BC¹⁰⁺ at a bond length of 0.2: a short moment bootstrap, with its complete proof

An electron moves around two fixed nuclei on the z axis: A, of charge 6, at z = −0.1, and B, of charge 5, at z = 0.1. Its distances are a from A and b from B. E is the ground-state energy. In atomic units, without the constant Coulomb energy between A and B,
  H = −∇²/2 + V, with V = −6/a − 5/b.
A large variational calculation gives a computed E, which guides the searches but is not used in the proofs. The task is to bound E from both sides without a basis set, by a proof that can be checked by hand.

Use the prolate spheroidal coordinates λ = 5(a + b) and μ = 5(a − b), and let p = λ² − μ², so that λ ≥ 1, −1 ≤ μ ≤ 1 and V = 10μ/p − 110λ/p. The lowest state is unique and has no nodes, so it is a function of λ and μ. With Δ = ∇²,
  |∇λ|² = 100(λ² − 1)/p, |∇μ|² = 100(1 − μ²)/p, ∇λ·∇μ = 0, Δλ = 200λ/p, Δμ = −200μ/p.

Let ψ be the lowest state, ⟨X⟩ the mean of X with weight |ψ|², and g = ∇ ln ψ. For any function f, ⟨f(H − E)⟩ = 0, which after integrating by parts reads
  ⟨f|g|²/2 + f(V − E) − Δf/4⟩ = 0.
For any vector field Y, integrating by parts gives
  ⟨Y·g + div Y/2⟩ = 0,
where div(h∇v) = ∇h·∇v + hΔv. Here Y and ∇f must stay bounded near the charges, have no jumps, and grow at most like a power, so that no boundary term is left. The bootstrap keeps a few of these identities, forgets that they come from a wave function, and allows any probability distribution of the configuration and of g that satisfies them. The bound is the lowest energy of any allowed distribution. An identity that this distribution already satisfies can't improve it alone. One that it violates may not either, if other distributions tie with it. To prove a bound, add the identities with multipliers, so that f and Y become sums. Completing the square in g gives
  ⟨f(V − E) − Δf/4 + div Y/2 − |Y|²/(2f)⟩ ≤ 0, provided that f ≥ 0.
So if the function in these brackets is nowhere negative with E₀ in place of E, then (E − E₀)⟨f⟩ ≥ 0, and E ≥ E₀. “Proved” means that this was verified rigorously for all configurations by Bernstein subdivision. Proved bounds are rounded outwards, the window comes from the printed bounds, and its percentage is rounded up. Limits are for ε → 0⁺, and a vanishing probability can still add to a mean that is large there. The distributions are rounded, so they meet even the kept identities only to within about 3% of their terms.

Each round scans a list of 18 simple identities for single additions, taking each f with its matching Y. It also looks for groups, by adding all the identities up to some degree and, if they gain, dropping the least useful in turn. It sets aside additions that gain too little, are numerically doubtful, or would bring more than 6 new identities or 10 in all. Of the rest it keeps the one with the largest estimate of ln(old gap/new gap)/(n + 1), even if another has a better bound. Here n is the number of identities added, and the gap is to the computed E. Any other additions shown are picked afterwards, and only if their bounds are worse and don't nearly tie. The tests on the distributions also come afterwards, and play no part in the choice.

Start with (1) and (2):
  (1) f = 1: ⟨|g|²⟩/2 + 10⟨μ/p⟩ − 110⟨λ/p⟩ − E = 0.
  (2) Y = ∇λ: ⟨∇λ·g⟩ + 100⟨λ/p⟩ = 0.
With f = 1 and Y = 1.2∇λ, E ≥ −72 is proved.
The allowed distribution with the lowest energy is about this one (computed), which no wave function has:
  probability 1 at λ = 1/ε + 1, μ = 0 (far away, in the midplane), with g = −1.2∇λ
  probability 2.4ε at λ = 1, μ = ε − 1 (at A), with g = −1.2∇λ

Round 1. Some of the candidate identities, tested on this distribution with E = −72:
  (3) f = μ: ⟨μ|g|²⟩/2 + 50⟨μ/p⟩ − 110⟨λμ/p⟩ + 10⟨μ²/p⟩ − E⟨μ⟩ = 0.
    Here the left side is 0 − 60 + 132 + 12 + 0 ≈ 84.
  (4) Y = μ∇λ: ⟨μ∇λ·g⟩ + 100⟨λμ/p⟩ = 0.
    Here the left side is 0 − 120 ≈ −120.
  (5) Y = ∇μ: ⟨∇μ·g⟩ − 100⟨μ/p⟩ = 0.
    Here the left side is 0 + 120 ≈ 120.
  (6) Y = μ∇μ: ⟨μ∇μ·g⟩ + 50⟨1/p⟩ − 150⟨μ²/p⟩ = 0.
    Here the left side is 0 + 60 − 180 ≈ −120.
Adding identities to those kept so far would give (computed):
  (3) and (4): E ≥ −62.6
  (5): E ≥ −60.5
  (6): E ≥ −46.1
Keep (6). With f = 1 and Y = 0.9∇λ − 0.37μ∇μ, E ≥ −46.2 is proved.
The allowed distribution with the lowest energy is about this one (computed), which no wave function has:
  probability 1 at λ = 1.7, μ = −0.63 (0.11 from A), with g = −0.9∇λ − 0.23∇μ

Round 2. Some of the candidate identities, tested on this distribution with E = −46.2:
  (5) as above.
    Here the left side is −5.6 + 25.3 ≈ 19.7.
  (7) Y = λμ∇μ: ⟨λμ∇μ·g⟩ + 50⟨λ/p⟩ − 150⟨λμ²/p⟩ = 0.
    Here the left side is 6.0 + 34.1 − 40.6 ≈ −0.5.
  (8) Y = μ²∇μ: ⟨μ²∇μ·g⟩ + 100⟨μ/p⟩ − 200⟨μ³/p⟩ = 0.
    Here the left side is −2.2 − 25.3 + 20.1 ≈ −7.4.
Adding identities to those kept so far would give (computed):
  (5): E ≥ −44.0
  (7): no gain (meaning under about 1% of what is left to gain)
  (8): E ≥ −45.6
Keep (5). The optimum is near f = 1 and Y = 0.862∇λ + (0.12 − 0.296μ)∇μ.
The search goes on, and adds identities in two more rounds. A short proof is then sought for each round in turn, from the last back, and this is the latest round that gives one. The best bound proved along the way, by Bernstein subdivision, is E ≥ −42.841, with f = 1 + 0.007λ² + 0.058μ² and Y = (0.792 + 0.0533λ + 0.045μ²)∇λ + (0.1176 − 0.2404μ − 0.011μ²)∇μ.

For a short proof, settle for E₀ = −44.1. Try larger and larger scales for the multipliers, rounding them to whole numbers one at a time and optimizing the rest again. The shortest proof found has f = 50 and Y = 43∇λ + (6 − 15μ)∇μ. Then
  Δf = 0
  div Y = −100(15 − 86λ + 12μ − 45μ²)/p
  |Y|² = 184900(λ² − 1)/p + 100(1 − μ²)(6 − 15μ)²/p
  U = f(V − E₀) − Δf/4 + div Y/2 = 5(441p − 10(15 + 24λ + 2μ − 45μ²))/p
No term of f is negative, so it remains to show that 2fU ≥ |Y|². Multiply by D = λ² − μ², which is positive:
  2DU = −1500 − 2400λ − 200μ + 4410λ² + 90μ²
  D|Y|² = −181300 − 18000μ + 184900λ² + 18900μ² + 18000μ³ − 22500μ⁴
  N = D(2fU − |Y|²) = 106300 − 120000λ + 8000μ + 35600λ² − 14400μ² − 18000μ³ + 22500μ⁴
N/(Df²) is lowest near λ = 1.7, μ = −0.47, so try simple squares, including some that are small there, along with factors that can't be negative in any configuration, and choose among them by linear programming:
  N = 3580(5 − 3λ)² + 8000(1 + 2μ)²(1 − μ)²/3 + 3150(2 − λ)² + 250(4 + 4μ − 11μ²)²/3 + 200(1 − μ²)² + 230λ² + 1550μ⁴
In the final forms, every term is a product of squares and of factors that are nonnegative in the allowed ranges, so N ≥ 0 everywhere, and E ≥ −44.1.

For an upper bound, try ψ = P exp(−S), with S = αλ and P a polynomial. With the parameters optimized (computed), a constant polynomial gives −42.29.
For one more term in it, 10 candidates are tried. The best, and a few of those that do clearly worse, would give:
  μ²: −42.51
  λ²μ²: −42.35
  μ⁴: −42.46
  λ³: −42.29
Keep μ².
The other nine are tried for the next term, and are listed in the same way:
  λ³: −42.51
  λμ: −42.61
  μ: −42.67
Keep μ.

Take S = 6λ/7 and P = 17 + 3μ² − 2μ. By the variational principle E ≤ ⟨WP² + |∇P|²/2⟩/⟨P²⟩, where ⟨X⟩ is now the mean of X with weight exp(−2S). Here
  W = V + ΔS/2 − |∇S|²/2 = 10(180 − 119λ + 49μ − 180λ²)/(49p)
  P² = 289 − 68μ + 106μ² − 12μ³ + 9μ⁴
  |∇P|²/2 = 200(1 − 6μ + 8μ² + 6μ³ − 9μ⁴)/p
The volume element is proportional to λ² − μ², with μ from −1 to 1 and λ from 1 to ∞. Every integrand is then a polynomial times exp(−kλ), and the integrals Aₙ of λⁿ exp(−kλ) obey Aₙ = A₀ + nAₙ₋₁/k.
With the exact means, ⟨P²⟩ ≈ 322.11 and ⟨WP² + |∇P|²/2⟩ ≈ −13743, which proves E ≤ −42.66.

Together, −44.1 ≤ E ≤ −42.66, a window of 1.44. The continuum starts at 0, so the state is bound, and the window is at most 3.4% of its binding energy.